A copper complex with 7 nuclei, in a field

An electron spin 1/2 has H = 400 Sᶻ + Σ A S·I (model values, MHz) with 2 × ³⁵Cl (I = 3/2, A = 5), 4 × ³¹P (I = 1/2, A = 1) and 1 × ⁶³Cu (I = 3/2, A = −50). Bound the lowest energy E at M = Sᶻ + Σ Iᶻ = −4, 0 and 5.

Bounds are rounded outwards (lower ones down, upper ones up), and the pieces' minima and the coefficients in Hψ/ψ are rounded down. Gains and percentages come from the printed bounds.

A star of bonds has no sign problem, so by Perron–Frobenius each group's total spin K is maximal in the lowest state, K = (3, 2, 3/2). Give each a piece A S·K + βSᶻ − μm, with m = Sᶻ + Kᶻ. These sum to H − μM if Σβ = 400 + 2μ, and then E ≥ μM + the sum of their minima. Their lower Breit–Rabi levels are −A/4 − μm − ½√(A²(K+½)² + 2Aβm + β²), or AK/2 ± β/2 − μm in the stretched states m = ±(K+½). With μ = 0, β = (340, 60, 0) gives E ≥ −177.607 − 31.017 − 37.500 = −246.124 at every M.

Barta's bound is E ≥ min Hψ/ψ for any ψ > 0, with the off-diagonal elements made negative. View a group as 2K qubits with n up, and take ψ = Π zⁿ. To the diagonal energy, flip-flops add −Σ|A|z(2K − n)/2 with the electron up, and −Σ|A|n/(2z) with it down.

M = −4. The basis state Sᶻ = −1/2, Kᶻ = (0, −2, −3/2) gives E ≤ −(400 − 1×2 + 50×3/2)/2 = −236.5. With μ = −2.5 the minima are:
  A = 5, β = 404, at m = −1/2: −1.25 − 1.25 − ½√(17.5² − 2020 + 404²) ≥ −203.437
  A = 1, β = 0, at m = −5/2 (stretched): 1 + 0 − 6.25 ≥ −5.250
  A = −50, β = −9, at m = −2 (stretched): −37.5 + 4.5 − 5 ≥ −38.000
So E ≥ −203.437 − 5.250 − 38.000 + 10 = −236.687. With z = (26, 0.24, 0.91), Hψ/ψ is at least:
  electron up, Σn = 2: −229.73 + 67.5n₁ + 0.62n₂ − 2.25n₃, least at (0, 0, 2): −234.23
  electron down, Σn = 3: −229 − 2.597n₁ − 2.584n₂ − 2.473n₃, least at (3, 0, 0): −236.791
So E ≥ −236.791 by Barta. Diagonalizing 16 states certifies [−236.686528, −236.686527], with ⟨Kᶻ⟩ ≈ (−0.002, −2.00, −1.50).

M = 0. The basis state Sᶻ = −1/2, Kᶻ = (3, −1, −3/2) gives E ≤ −(400 + 5×3 − 1×1 + 50×3/2)/2 = −244.5. With μ = −0.52 the minima are:
  A = 5, β = 350, at m = 5/2: −1.25 + 1.3 − ½√(17.5² + 8750 + 350²) ≥ −181.304
  A = 1, β = 51, at m = −3/2: −0.25 − 0.78 − ½√(2.5² − 153 + 51²) ≥ −25.801
  A = −50, β = −2.04, at m = −2 (stretched): −37.5 + 1.02 − 1.04 ≥ −37.520
So E ≥ −181.304 − 25.801 − 37.520 = −244.625. With z = (25.8, 25.8, 1), Hψ/ψ is at least:
  electron up, Σn = 6: −284.6 + 67n₁ + 13.4n₂, least at (0, 3, 3): −244.4
  electron down, Σn = 7: −229 − 2.597n₁ − 0.52n₂, least at (6, 1, 0): −245.102
So E ≥ −245.102 by Barta. Diagonalizing 38 states certifies [−244.592236, −244.592235], with ⟨Kᶻ⟩ ≈ (3.00, −1.00, −1.50).

M = 5. The basis state Sᶻ = −1/2, Kᶻ = (3, 2, 1/2) gives E ≤ −(400 + 5×3 + 1×2 − 50×1/2)/2 = −196. With μ = 25.9 the minima are:
  A = 5, β = 36, at m = 5/2: −1.25 − 64.75 − ½√(17.5² + 900 + 36²) ≥ −91.012
  A = 1, β = 24, at m = 3/2: −0.25 − 38.85 − ½√(2.5² + 72 + 24²) ≥ −51.890
  A = −50, β = 391.8, at m = 1: 12.5 − 25.9 − ½√(100² − 39180 + 391.8²) ≥ −189.701
So E ≥ −91.012 − 51.890 − 189.701 + 129.5 = −203.103. With z = (73.6, 372, 8.46), Hψ/ψ is at least:
  electron up, Σn = 11: −2253.5 + 186.5n₁ + 186.5n₂ + 186.5n₃, least at (6, 4, 1): −202
  electron down, Σn = 12: −229 − 2.534n₁ − 0.502n₂ + 22.044n₃, least at (6, 4, 2): −202.124
So E ≥ −202.124 by Barta. Diagonalizing 9 states certifies [−202.0234, −202.0233], with ⟨Kᶻ⟩ ≈ (3.00, 2.00, 0.49).

Each bound's distance from the upper end of E's enclosure, relative to that end's gain below the basis state. The last two bounds optimize a log ψ that is quadratic in the n's:
M | gain | pieces | Barta | quadratic, lower | quadratic, upper
−4 | 0.186527 | 0.25% | 56% | −236.686530 (<0.01%) | −236.686527 (<0.01%)
0 | 0.092235 | 36% | 553% | −244.6012 (9.7%) | −244.592232 (<0.01%)
5 | 6.0233 | 18% | 1.7% | −202.0234 (<0.01%) | −202.0233 (<0.01%)